Magnetization steps of spins 1/2 on an open chain of 11

All 11 sites have spin s = 1/2. H = Σ J Sᵢ·Sⱼ over 10 bonds:
J = 4 on 2–3, 3–4, 4–5, 5–6, 6–7, 7–8, 8–9, 9–10
J = 3 on 1–2, 10–11
Bound the lowest energy E(S) of each total spin. With M the total Sᶻ, which M are provably the ground state's in H − hM?

Bounds on E(S) are rounded outwards (lower ones down, upper ones up), and the largest ε is rounded up. Gaps, steps and percentages come from the printed numbers.

The polarized state has E(11/2) = 2×0.75 + 8×1 = 9.5. A magnon Σ uᵢS⁻ᵢ lowers this by ε if εuᵢ = Σⱼ J sⱼ(uᵢ − uⱼ). Here Σⱼ J sⱼ is 1.5 on {1,11}, 3.5 on {2,10} and 4 on {3…9}, which leads to ε(ε⁵ − 17ε⁴ + 99ε³ − 230ε² + 184ε − 24)(ε⁵ − 21ε⁴ + 159ε³ − 522ε² + 696ε − 264) = 0. The largest ε is just under 7.7991. Magnons are bosons whose hard cores and SᶻSᶻ repulsion (J > 0) only raise the energy, so E(11/2 − k) ≥ 9.5 − 7.7991k, and ε is the saturation field.

For S = 5/2, split H − 7M into solvable pieces, whose minima add up to a lower bound. S(A) sums the spins on the sites A, and a ⊗ b → c gives the sizes of two spins and of their sum. M′ is a piece's own M:
  3 S₁·S₂ − 3M′ is least at 1/2 ⊗ 1/2 → 0: 3×(−0.75) − 3×0 = −2.25; likewise S₁₀·S₁₁
  3.5 S₂·S₃ − 3.5M′ is least at 1/2 ⊗ 1/2 → 0: 3.5×(−0.75) − 3.5×0 = −2.625; likewise S₉·S₁₀
  3 S₃·S₄ − 3M′ is least at 1/2 ⊗ 1/2 → 0: 3×(−0.75) − 3×0 = −2.25; likewise S₈·S₉
  3.5 S₄·S₅ − 3.5M′ is least at 1/2 ⊗ 1/2 → 0: 3.5×(−0.75) − 3.5×0 = −2.625; likewise S₇·S₈
  3.5 S₅·S₆ − 3.5M′ is least at 1/2 ⊗ 1/2 → 0: 3.5×(−0.75) − 3.5×0 = −2.625; likewise S₆·S₇
  0.5 S₃·S(2,4) − 0.5M′ is least at 1/2 ⊗ 1 → 1/2: 0.5×(−1) − 0.5×(1/2) = −0.75; likewise S₉·S(8,10)
  0.5 S₄·S(3,5) is least at 1/2 ⊗ 1 → 1/2: 0.5×(−1) = −0.5; likewise S₈·S(7,9)
  0.5 S₆·S(5,7) is least at 1/2 ⊗ 1 → 1/2: 0.5×(−1) = −0.5
Bonds in several pieces get their full J: 3.5 + 0.5 = 4 on 2–3, 4–5, 5–6; 3 + 2×0.5 = 4 on 3–4 (and bonds equivalent by symmetry). The pieces' fields total 3 on 1, 11; 3.5 + 3 + 0.5 = 7 on 2, 3, 4, 8, 9, 10; 2×3.5 = 7 on 5, 6, 7. The field missing on single spins costs at most 2×4×(1/2) = 4. The sum is −2×2.25 − 2×2.625 − 2×2.25 − 2×2.625 − 2×2.625 − 2×0.75 − 2×0.5 − 0.5 − 4 = −31.75, so at M = S, E(S) ≥ −31.75 + 7S.

A moment bound minimizes ⟨H⟩ requiring only ⟨O†O⟩ ≥ 0 for spin polynomials O of a given degree (at degree 3, scalars and vectors on connected sites), and that S² acts as S(S+1) in the moments used. From degree 2 it also uses two facts about a sector's lowest state: ⟨[H, Sᵢ·Sⱼ×Sₖ]⟩ = 0, and ⟨[O, [H, O]]⟩ ≥ 0 for O = Σ c Sᵢ·Sⱼ. At S = 5/2 the sizes are 30 (<0.1 s), 540 (0.4 s) and 708 (0.7 s) moments. Certified bounds on E(S), with the pieces retuned for each S:
S | multiplets | magnons ≥ | pieces ≥ | degree 1 ≥ | degree 2 ≥ | degree 3 ≥ | trial ≤
9/2 | 10 | 1.700 | 1.500 | −14.771 | 1.700 | 1.700 | 1.701
7/2 | 44 | −6.099 | −6.500 | −20.129 | −5.560 | −5.469 | −5.416
5/2 | 110 | −13.898 | −14.250 | −24.163 | −11.519 | −11.358 | −11.282
3/2 | 165 | −21.697 | −19.000 | −26.926 | −15.490 | −15.388 | −15.348
1/2 | 132 | −29.496 | −19.000 | −28.501 | −17.324 | −17.321 | −17.319

Relative to the spectrum's width, about 9.5 + 17.319 = 26.819, the worst gaps to the trial energies are 45% for magnons (at S = 1/2), 14% for pieces (at S = 3/2), 61% for degree 1 (at S = 9/2), 0.88% for degree 2 (at S = 5/2) and 0.28% for degree 3 (at S = 5/2).

M = S is lowest wherever its trial energy − hS is below the lower bound − hS′ of every other spin S′. That proves these steps below saturation:
  M = 1/2 between h = 0 and −15.388 + 17.319 = 1.931
  M = 3/2 between h = −15.348 + 17.321 = 1.973 and −11.358 + 15.348 = 3.99
  M = 5/2 between h = −11.282 + 15.388 = 4.106 and −5.469 + 11.282 = 5.813
  M = 7/2 between h = −5.416 + 11.358 = 5.942 and 1.7 + 5.416 = 7.116
  M = 9/2 between h = 1.701 + 5.469 = 7.17 and 9.5 − 1.701 = 7.799
The widest of these, at 3/11 of the full M, spans 26% of the saturation field. The graph is bipartite, so Lieb–Mattis gives S = 1/2 at h = 0 without any numerics.